Casimir bounds for Mn₈ as a fan of 6 triangles

Sites 1, 2, 6, 7 are Mn²⁺ (s = 5/2); sites 3, 4, 5, 8 are Mn³⁺ (s = 2). H = Σ J Sᵢ·Sⱼ over 13 bonds (model values, cm⁻¹):
J = 20 on 3–8, 4–8, 5–8
J = 4 on 3–4, 4–5
J = −4 on 1–8, 2–8, 6–8, 7–8
J = 2 on 1–2, 2–3, 5–6, 6–7
Bound E₀, the lowest of its 810,000 energies, by splitting H into solvable pieces.

Bounds are rounded outwards (lower ones down, upper ones up). Gaps, the slack and its shares come from the printed numbers.

If H is a sum of pieces, E₀ is at least the sum of their lowest eigenvalues. S(A) sums the spins on the sites A, so S(A)² = Σ s(s+1) + 2Σ Sᵢ·Sⱼ. Two such spins of sizes a and b, coupled to c (written a ⊗ b → c), have S(A)·S(B) = [c(c+1) − a(a+1) − b(b+1)]/2. Images are under (1 7)(2 6)(3 5).

Minimizing each bond, E₀ ≥ −2×2×(5/2)×(5/2 + 1) − 4×4×2×(5/2) − 2×2×2×(5/2 + 1) − 2×4×2×(2 + 1) − 3×20×2×(2 + 1) = −551. That would need S₃·S(2,4,8) = −7 − 2×6 = −19, below its minimum −15.

A star is a site with some of its neighbours. A linear program shares the couplings among stars:
  20 S₈·S(3,4,5) ≥ −20×2×(6 + 1) = −280
  2 S₂·S(1,3) ≥ −2×(5/2)×(9/2 + 1) = −27.5; likewise S₆·S(5,7)
  4 S₄·S(3,5) ≥ −4×2×(4 + 1) = −40
  −4 S₁·S₈ ≥ −4×(5/2)×2 = −20; likewise S₇·S₈
  −4 S₂·S₈ ≥ −4×(5/2)×2 = −20; likewise S₆·S₈
So E₀ ≥ −280 − 2×27.5 − 40 − 2×20 − 2×20 = −455. No weights do better: ⟨Sᵢ·Sⱼ⟩ = −8.75 on 1–2, 6–7; 5 on 1–8, 2–8, 6–8, 7–8; −5 on 2–3, 3–4, 3–8, 4–5, 5–6, 5–8; −4 on 4–8 obeys all such inequalities at this energy. But it makes S(3,4,8)² = 18 + 2×(−2×5 − 4) = −10, below its minimum 0.

Adding triangles:
  12 S₈·S(3,4,5) ≥ −12×2×(6 + 1) = −168
  2 S₂·S(1,3) ≥ −2×(5/2)×(9/2 + 1) = −27.5; likewise S₆·S(5,7)
  2 S(3,4,8)² ≥ 0; likewise S(4,5,8)²
  4 S₈·S(3,5) ≥ −4×2×(4 + 1) = −40
  −4 S₁·S₈ ≥ −4×(5/2)×2 = −20; likewise S₇·S₈
  −4 S₂·S₈ ≥ −4×(5/2)×2 = −20; likewise S₆·S₈
Pairs in several pieces get their full J: 12 + 2×4 = 20 on 3–8, 4–8 (and pairs equivalent by symmetry). Subtract the squares' s(s+1) terms, 12×6 = 72. So E₀ ≥ −168 − 2×27.5 − 40 − 2×20 − 2×20 − 72 = −415. Bicliques such as S(1,3)·S(2,8) gain nothing.

S(A)², S(B)² and S(A)·S(B) commute, so mixed pieces are solvable too, bonded or not:
  20 S₈·S(3,4,5) + 2 S(3,4,5)² is least at 2 ⊗ 6 → 4: 20×(−14) + 2×42 = −196
  −4 S₈·S(1,2) + S(1,2)² is least at 2 ⊗ 4 → 6: −4×8 + 20 = −12 [2 images]
  2 S₂·S₃ ≥ −2×2×(5/2 + 1) = −14; likewise S₅·S₆
  −4 S₃·S₅ ≥ −4×2×2 = −16
Pairs in several pieces get their full J: 4 − 4 = 0 on 3–5 (and pairs equivalent by symmetry). Subtract the squares' s(s+1) terms, 6×6 + 4×8.75 = 71. So E₀ ≥ −196 − 2×12 − 2×14 − 16 − 71 = −335.

Any state's mean energy bounds E₀ from above. A collinear state with 3, 4, 5 down frustrates 1–2, 3–4, 4–5, 6–7 and gives −3×80 − 4×20 − 2×10 + 2×12.5 + 2×16 = −283. In a coupled state Sᵢ acts as gᵢS(A) (projection theorem), with g = 1 at first. Joining A to B adds the energy K times the product S(A)·S(B), where K = Σ J gᵢgⱼ over the bonds between them:
  Align S(3,4,5) to 6: g = 1/3, inner bonds 2×4×4 = 32.
  S₆ with S₇, 5/2 ⊗ 5/2 → 4: product (20 − 8.75 − 8.75)/2 = 1.25, K = 2, energy 2.5; g scales by 1/2 and 1/2.
  S₁ with S₂, 5/2 ⊗ 5/2 → 4: product (20 − 8.75 − 8.75)/2 = 1.25, K = 2, energy 2.5; g scales by 1/2 and 1/2.
  S(3,4,5) with S₈, 6 ⊗ 2 → 4: product (20 − 42 − 6)/2 = −14, K = 3×20×(1/3) = 20, energy −280; g scales by (42 − 14)/20 = 7/5 and −2/5.
  S(1,2) with S(6,7), 4 ⊗ 4 → 8: product (72 − 20 − 20)/2 = 16, K = 0, energy 0; g scales by 1/2 and 1/2.
  S(1,2,6,7) with S(3,4,5,8), 8 ⊗ 4 → 4: product (20 − 72 − 20)/2 = −36, K = −4×4×(−2/5)×(1/4) + 2×2×(1/4)×(7/15) = 31/15, energy −74.4.
So E₀ ≤ 32 + 2×2.5 − 280 − 74.4 = −317.4, with S = 4.

method | certified E₀ | relative gap to −321.87
13 bonds | ≥ −551.00 | 71%
+ 142 stars | ≥ −455.00 | 41%
+ 6 triangles | ≥ −415.00 | 29%
+ 5 bicliques | ≥ −415.00 | 29%
6 pieces as above | ≥ −335.00 | 4.1%
SDP, ⟨O†O⟩ ≥ 0 for O linear in the spins (16 moments, <0.1 s) | ≥ −421.97 | 31%
SDP, O quadratic (230 moments, <0.1 s) | ≥ −322.68 | 0.25%
collinear | ≤ −283.00 | 12%
coupled | ≤ −317.40 | 1.4%
matrix-product state (80 multiplets kept, S = 4, 1 s) | ≤ −321.87 | 0

Uncertified ⟨Sᵢ·Sⱼ⟩, averaged over images, in the matrix-product state (coupled state in brackets): 0.94 (1.25) on 1–2, 3.14 (3.60) on 1–8, −5.25 (−4.20) on 2–3, 4.22 (3.60) on 2–8, 3.95 (4.00) on 3–4, −4.60 (−4.67) on 3–8, −4.67 (−4.67) on 4–8. The last split's slack, −321.87 + 335 = 13.13, divides among its pieces by how far their means in that state (from unrounded correlations) exceed their minima:
piece | mean | minimum | share with images
2 S₂·S₃ | −10.5 | −14 | 53%
−4 S₈·S(1,2) + S(1,2)² | −10.05 | −12 | 30%
20 S₈·S(3,4,5) + 2 S(3,4,5)² | −194.0 | −196 | 15%
−4 S₃·S₅ | −15.77 | −16 | 2%